The curvature of the energy in N for the spin-1 XXZ model on a pentagon

The bonds ⟨ij⟩ are 1–2, 1–5, 2–3, 3–4, 4–5. H = Σ J [Δ SᵢᶻSⱼᶻ − SᵢˣSⱼˣ − SᵢʸSⱼʸ], in the sector whose total Sᶻ is N below its maximum. With E(N) the lowest eigenvalue, is G = E(N + 1) + E(N − 1) − 2E(N) positive?
  (a) N = 5; J = 2; Δ = 4
  (b) N = 5; J = 2; Δ = 2

Bounds are rounded outwards (lower ones down, upper ones up). Percentages come from the rounded numbers as printed.

(a) Take N = 4. Label each site by its number m of steps down from Sᶻ = 1, and write each coefficient as ψ times the root of the product of the binomial coefficients C(2, m). No off-diagonal element is positive, so by Perron–Frobenius some ground state is nonnegative and has every symmetry. Up to the site permutations (1 2 3 4 5) and (1 2)(3 5), the amplitudes (with their weights) are ψ₁ on 22000 (5), ψ₂ on 21100 (40), ψ₃ on 21010 (40), ψ₄ on 21001 (20), ψ₅ on 20200 (5), ψ₆ on 20110 (20), ψ₇ on 11110 (80). The weight w counts the configurations that share an amplitude, times that product. H is symmetric for the squared norm Σ wψ², and ⟨H⟩ = Σ wψ(Hψ)/Σ wψ². On the amplitudes, H acts as
  (Hψ)₁ = 8ψ₁ − 8ψ₂
  (Hψ)₂ = −ψ₁ − 2ψ₃ − 2ψ₄ − ψ₅ − 4ψ₇
  (Hψ)₃ = −2ψ₂ − 10ψ₃ − 2ψ₄ − 2ψ₆ − 4ψ₇
  (Hψ)₄ = −4ψ₂ − 4ψ₃ + 8ψ₄
  (Hψ)₅ = −8ψ₂ − 24ψ₅ − 8ψ₆
  (Hψ)₆ = −4ψ₃ − 2ψ₅ − 16ψ₆ − 8ψ₇
  (Hψ)₇ = −2ψ₂ − 2ψ₃ − 2ψ₆ − 4ψ₇
For any positive ψ, the lowest level is a weighted average of the entry-by-entry ratios Hψ/ψ, as the overlap of ψ with that nonnegative ground state shows. So the least ratio is a lower bound (Barta), while ⟨H⟩ is an upper bound. ψ = (1, 2, 2, 1, 35, 9, 2) gives Hψ = (−8, −50, −52, −8, −928, −238, −34), with ratios of about −8, −25, −26, −8, −26.51, −26.44, −17. The least gives E(4) ≥ −928/35 ≥ −26.5143, and ⟨H⟩ = (−40 − 4000 − 4160 − 160 − 162400 − 42840 − 5440)/(5 + 160 + 160 + 20 + 6125 + 1620 + 320) ≤ −26.0451.

Take N = 5. The amplitudes (with their weights) are ψ₁ on 22100 (20), ψ₂ on 22010 (10), ψ₃ on 21200 (10), ψ₄ on 21110 (80), ψ₅ on 21101 (80), ψ₆ on 21020 (20), ψ₇ on 11111 (32). Now
  (Hψ)₁ = 8ψ₁ − 2ψ₂ − 2ψ₃ − 4ψ₅
  (Hψ)₂ = −4ψ₁ − 8ψ₂ − 8ψ₄
  (Hψ)₃ = −4ψ₁ − 8ψ₃ − 8ψ₄
  (Hψ)₄ = −ψ₂ − ψ₃ − 8ψ₄ − 4ψ₅ − 2ψ₆ − 4ψ₇
  (Hψ)₅ = −ψ₁ − 4ψ₄ − 4ψ₅ − ψ₆
  (Hψ)₆ = −8ψ₄ − 4ψ₅ − 28ψ₆
  (Hψ)₇ = −10ψ₄
ψ = (1, 1, 1, 2, 1, 16, 1) gives Hψ = (0, −28, −28, −58, −29, −468, −20), with ratios 0, −28, −28, −29, −29, −29.25, −20. The least gives E(5) ≥ −117/4 = −29.25, and ⟨H⟩ = (−280 − 280 − 9280 − 2320 − 149760 − 640)/(20 + 10 + 10 + 320 + 80 + 5120 + 32) ≤ −29.0701.

Take N = 6. The amplitudes (with their weights) are ψ₁ on 22200 (5), ψ₂ on 22110 (40), ψ₃ on 22101 (20), ψ₄ on 22020 (5), ψ₅ on 21210 (40), ψ₆ on 21120 (20), ψ₇ on 21111 (80). Now
  (Hψ)₁ = 8ψ₁ − 8ψ₂
  (Hψ)₂ = −ψ₁ − 2ψ₃ − ψ₄ − 2ψ₅ − 4ψ₇
  (Hψ)₃ = −4ψ₂ + 8ψ₃ − 4ψ₅
  (Hψ)₄ = −8ψ₂ − 24ψ₄ − 8ψ₆
  (Hψ)₅ = −2ψ₂ − 2ψ₃ − 10ψ₅ − 2ψ₆ − 4ψ₇
  (Hψ)₆ = −2ψ₄ − 4ψ₅ − 16ψ₆ − 8ψ₇
  (Hψ)₇ = −2ψ₂ − 2ψ₅ − 2ψ₆ − 4ψ₇
ψ = (1, 2, 1, 35, 2, 9, 2) gives Hψ = (−8, −50, −8, −928, −52, −238, −34), with ratios of about −8, −25, −8, −26.51, −26, −26.44, −17. The least gives E(6) ≥ −928/35 ≥ −26.5143, and ⟨H⟩ = (−40 − 4000 − 160 − 162400 − 4160 − 42840 − 5440)/(5 + 160 + 20 + 6125 + 160 + 1620 + 320) ≤ −26.0451.

Hence G ≥ −26.5143 − 26.5143 − 2·(−29.0701) = 5.1116 and G ≤ −26.0451 − 26.0451 − 2·(−29.25) = 6.4098, a range of 22% of the uncertified numerical value 5.845. So G > 0, and at any chemical potential μ strictly between −2.5558 and 2.5558, E − μN is lower at N = 5 than at 4 or 6.

(b) Take N = 4. Up to the site permutations (1 2 3 4 5) and (1 2)(3 5), the amplitudes (with their weights) are ψ₁ on 22000 (5), ψ₂ on 21100 (40), ψ₃ on 21010 (40), ψ₄ on 21001 (20), ψ₅ on 20200 (5), ψ₆ on 20110 (20), ψ₇ on 11110 (80). Now
  (Hψ)₁ = 4ψ₁ − 8ψ₂
  (Hψ)₂ = −ψ₁ − 2ψ₃ − 2ψ₄ − ψ₅ − 4ψ₇
  (Hψ)₃ = −2ψ₂ − 6ψ₃ − 2ψ₄ − 2ψ₆ − 4ψ₇
  (Hψ)₄ = −4ψ₂ − 4ψ₃ + 4ψ₄
  (Hψ)₅ = −8ψ₂ − 12ψ₅ − 8ψ₆
  (Hψ)₆ = −4ψ₃ − 2ψ₅ − 8ψ₆ − 8ψ₇
  (Hψ)₇ = −2ψ₂ − 2ψ₃ − 2ψ₆ − 4ψ₇
ψ = (1, 2, 3, 1, 16, 7, 2) gives Hψ = (−12, −33, −46, −16, −264, −116, −32), with ratios of about −12, −16.5, −15.33, −16, −16.5, −16.57, −16. The least gives E(4) ≥ −116/7 ≥ −16.5715, and ⟨H⟩ = (−60 − 2640 − 5520 − 320 − 21120 − 16240 − 5120)/(5 + 160 + 360 + 20 + 1280 + 980 + 320) = −16.3264.

Take N = 5. The amplitudes (with their weights) are ψ₁ on 22100 (20), ψ₂ on 22010 (10), ψ₃ on 21200 (10), ψ₄ on 21110 (80), ψ₅ on 21101 (80), ψ₆ on 21020 (20), ψ₇ on 11111 (32). Now
  (Hψ)₁ = 4ψ₁ − 2ψ₂ − 2ψ₃ − 4ψ₅
  (Hψ)₂ = −4ψ₁ − 4ψ₂ − 8ψ₄
  (Hψ)₃ = −4ψ₁ − 4ψ₃ − 8ψ₄
  (Hψ)₄ = −ψ₂ − ψ₃ − 4ψ₄ − 4ψ₅ − 2ψ₆ − 4ψ₇
  (Hψ)₅ = −ψ₁ − 4ψ₄ − 4ψ₅ − ψ₆
  (Hψ)₆ = −8ψ₄ − 4ψ₅ − 16ψ₆
  (Hψ)₇ = −10ψ₄
ψ = (2, 5, 5, 8, 5, 33, 5) gives Hψ = (−32, −92, −92, −148, −87, −612, −80), with ratios of about −16, −18.4, −18.4, −18.5, −17.4, −18.55, −16. The least gives E(5) ≥ −204/11 ≥ −18.5455, and ⟨H⟩ = (−1280 − 4600 − 4600 − 94720 − 34800 − 403920 − 12800)/(80 + 250 + 250 + 5120 + 2000 + 21780 + 800) ≤ −18.3857.

Take N = 6. The amplitudes (with their weights) are ψ₁ on 22200 (5), ψ₂ on 22110 (40), ψ₃ on 22101 (20), ψ₄ on 22020 (5), ψ₅ on 21210 (40), ψ₆ on 21120 (20), ψ₇ on 21111 (80). Now
  (Hψ)₁ = 4ψ₁ − 8ψ₂
  (Hψ)₂ = −ψ₁ − 2ψ₃ − ψ₄ − 2ψ₅ − 4ψ₇
  (Hψ)₃ = −4ψ₂ + 4ψ₃ − 4ψ₅
  (Hψ)₄ = −8ψ₂ − 12ψ₄ − 8ψ₆
  (Hψ)₅ = −2ψ₂ − 2ψ₃ − 6ψ₅ − 2ψ₆ − 4ψ₇
  (Hψ)₆ = −2ψ₄ − 4ψ₅ − 8ψ₆ − 8ψ₇
  (Hψ)₇ = −2ψ₂ − 2ψ₅ − 2ψ₆ − 4ψ₇
ψ = (1, 2, 1, 16, 3, 7, 2) gives Hψ = (−12, −33, −16, −264, −46, −116, −32), with ratios of about −12, −16.5, −16, −16.5, −15.33, −16.57, −16. The least gives E(6) ≥ −116/7 ≥ −16.5715, and ⟨H⟩ = (−60 − 2640 − 320 − 21120 − 5520 − 16240 − 5120)/(5 + 160 + 20 + 1280 + 360 + 980 + 320) = −16.3264.

Hence G ≥ −16.5715 − 16.5715 − 2·(−18.3857) = 3.6284 and G ≤ −16.3264 − 16.3264 − 2·(−18.5455) = 4.4382, a range of 20% of the numerical value 4.113. So G > 0, and at any chemical potential μ strictly between −1.8142 and 1.8142, E − μN is lower at N = 5 than at 4 or 6.